A particle in a floor plan of 15 rectangles

A · · · ·
B C D · ·
E F G H I
J K L M N
O · · · ·

The columns are 1, 1, 3, 1 and 2 wide, and the rows, from the top, 1, 1, 3, 3 and 1 high. Bound the lowest eigenvalue λ of the continuum −∇² in the lettered region, with ψ = 0 on its walls. Is the five-point finite-difference eigenvalue a bound here?

Bounds are rounded outwards (lower ones down, upper ones up). Gaps and percentages come from the printed bounds.

Enlarging the region lowers λ, so the enclosing 8×9 box gives λ ≥ π²(1/64 + 1/81) ≥ 0.2760. Rounding it into a disc of the same area 55 also lowers it (Faber–Krahn), so λ ≥ 2.4048²π/55 ≥ 0.3303. Along a wall-to-wall chord of length ℓ, the kinetic energy is at least π²/ℓ² per unit probability. Summed over the axis-parallel chords through a point, 1/ℓ² is 1/81 + 1/64 = 145/5184 in E and J; 1/64 + 1/49 = 113/3136 in F, G, K and L; 1/64 + 1/36 = 25/576 in H, I, M and N; 1/81 + 1/25 = 106/2025 in B; 1/49 + 1/25 = 74/1225 in C and D; 1/81 + 1 = 82/81 in A and O. So λ ≥ 145π²/5184 ≥ 0.2760.

The inscribed 8×6 rectangle EFGHIJKLMN gives λ ≤ 25π²/576 ≤ 0.4284. A better trial state mixes the normalized ground states of two rectangles, each extended by zero: u₁ on EFGHIJKLMN (8×6, level 0.4284) and u₂ on BCDEFGJKL (5×7, level 0.5963). Where they overlap, (∫uᵢuⱼ, ∫∇uᵢ·∇uⱼ) is (0.735, 0.262) for u₁u₂. These are rounded to the safe side, and ψ = 10u₁ + 3u₂ has ∫ψ² ≥ 153.1 and ∫|∇ψ|² ≤ 63.9267, so λ ≤ 0.4176.

Hersch's method gives each shared edge its own number p, and adds p∫ψ² over that edge to the energy on one side and −p∫ψ² on the other, which changes nothing in total. Each rectangle then separates into intervals with these Robin coefficients at their ends (∞ at walls), and λ is at least the lowest rectangle's level. The table gives each interval's two coefficients and its ground state, with rounded constants and coordinates measured within the rectangle, and adds up the exact levels, each rounded down.

rectangle | x ends: ground state | y ends: ground state | level ≥
A | (∞, ∞): sin(πx) | (−3.093, ∞): sinh(3.08(1−y)) | 9.8696 − 9.4862 = 0.3834
B | (∞, −0.769): sin(0.814x) | (−0.875, 3.093): sinh(0.532(1−y) + 0.17) | 0.6618 − 0.2830 = 0.3788
C | (0.769, −0.536): sinh(0.408x + 0.59) | (−0.811, ∞): sin(0.739(1−y)) | −0.1665 + 0.5460 = 0.3795
D | (0.536, ∞): sin(0.734(3−x)) | (−1.053, ∞): sinh(0.401(1−y)) | 0.5385 − 0.1607 = 0.3778
E | (∞, −0.941): sin(0.418x) | (0.12, 0.875): sin(0.451(3−y) + 0.48) | 0.1749 + 0.2037 = 0.3786
F | (0.941, −0.366): sin(0.439x + 0.44) | (0.089, 0.811): sin(0.429(3−y) + 0.49) | 0.1930 + 0.1843 = 0.3773
G | (0.366, 0.27): cos(0.425x − 0.71) | (0.071, 1.053): sin(0.444(3−y) + 0.40) | 0.1809 + 0.1967 = 0.3776
H | (−0.27, 0.447): sin(0.231(1−x) + 0.48) | (0.079, ∞): sin(0.570(3−y)) | 0.0531 + 0.3243 = 0.3774
I | (−0.447, ∞): sin(0.279(2−x)) | (0.04, ∞): sin(0.548(3−y)) | 0.0778 + 0.3001 = 0.3779
J | (∞, −0.921): sin(0.483x) | (3.093, −0.12): sin(0.381y + 0.12) | 0.2332 + 0.1451 = 0.3783
K | (0.921, −0.377): sin(0.408x + 0.42) | (∞, −0.089): sin(0.460y) | 0.1662 + 0.2114 = 0.3776
L | (0.377, 0.168): cos(0.391x − 0.77) | (∞, −0.071): sin(0.474y) | 0.1528 + 0.2247 = 0.3775
M | (−0.168, 0.409): cos(0.399x + 0.40) | (∞, −0.079): sin(0.468y) | 0.1593 + 0.2188 = 0.3781
N | (−0.409, ∞): sin(0.363(2−x)) | (∞, −0.04): sin(0.497y) | 0.1316 + 0.2468 = 0.3784
O | (∞, ∞): sin(πx) | (∞, −3.093): sinh(3.08y) | 9.8696 − 9.4862 = 0.3834

Hence λ ≥ 0.3773, set by F. Subdividing tightens this. Each row below uses the optimal p on its grid for the lower bound, and Rayleigh–Ritz with piecewise biquadratic functions for the upper one. Graded parts grow as 1:3:5:… from both ends.

parts per side | numbers p | functions | lower | upper | gap/upper | time
1 | 20 | 41 | 0.3777 | 0.3884 | 2.8% | 7 ms
2 equal | 100 | 201 | 0.3806 | 0.3861 | 1.4% | 20 ms
4 equal | 440 | 881 | 0.3828 | 0.3855 | 0.70% | 40 ms
8 equal | 1840 | 3681 | 0.3840 | 0.3853 | 0.34% | 0.2 s
8 graded | 1840 | 3681 | 0.38457 | 0.38516 | 0.15% | 0.2 s
16 graded | 7520 | 15041 | 0.38496 | 0.38514 | 0.047% | 0.7 s

The certificate's 0.3773 closes 86% of the gap between Faber–Krahn's 0.3303 and the upper bound 0.38514.

On a box, the five-point Laplacian always underestimates λ. On this region it gives, in floating point:

spacing | inner points | eigenvalue | verdict
1/2 | 187 | 0.38589 | too high
1/3 | 445 | 0.38581 | too high
1/4 | 813 | 0.38568 | too high
1/6 | 1879 | 0.38551 | too high
1/8 | 3385 | 0.38541 | too high
1/12 | 7717 | 0.38531 | too high
1/16 | 13809 | 0.38526 | too high

So it is not a lower bound here.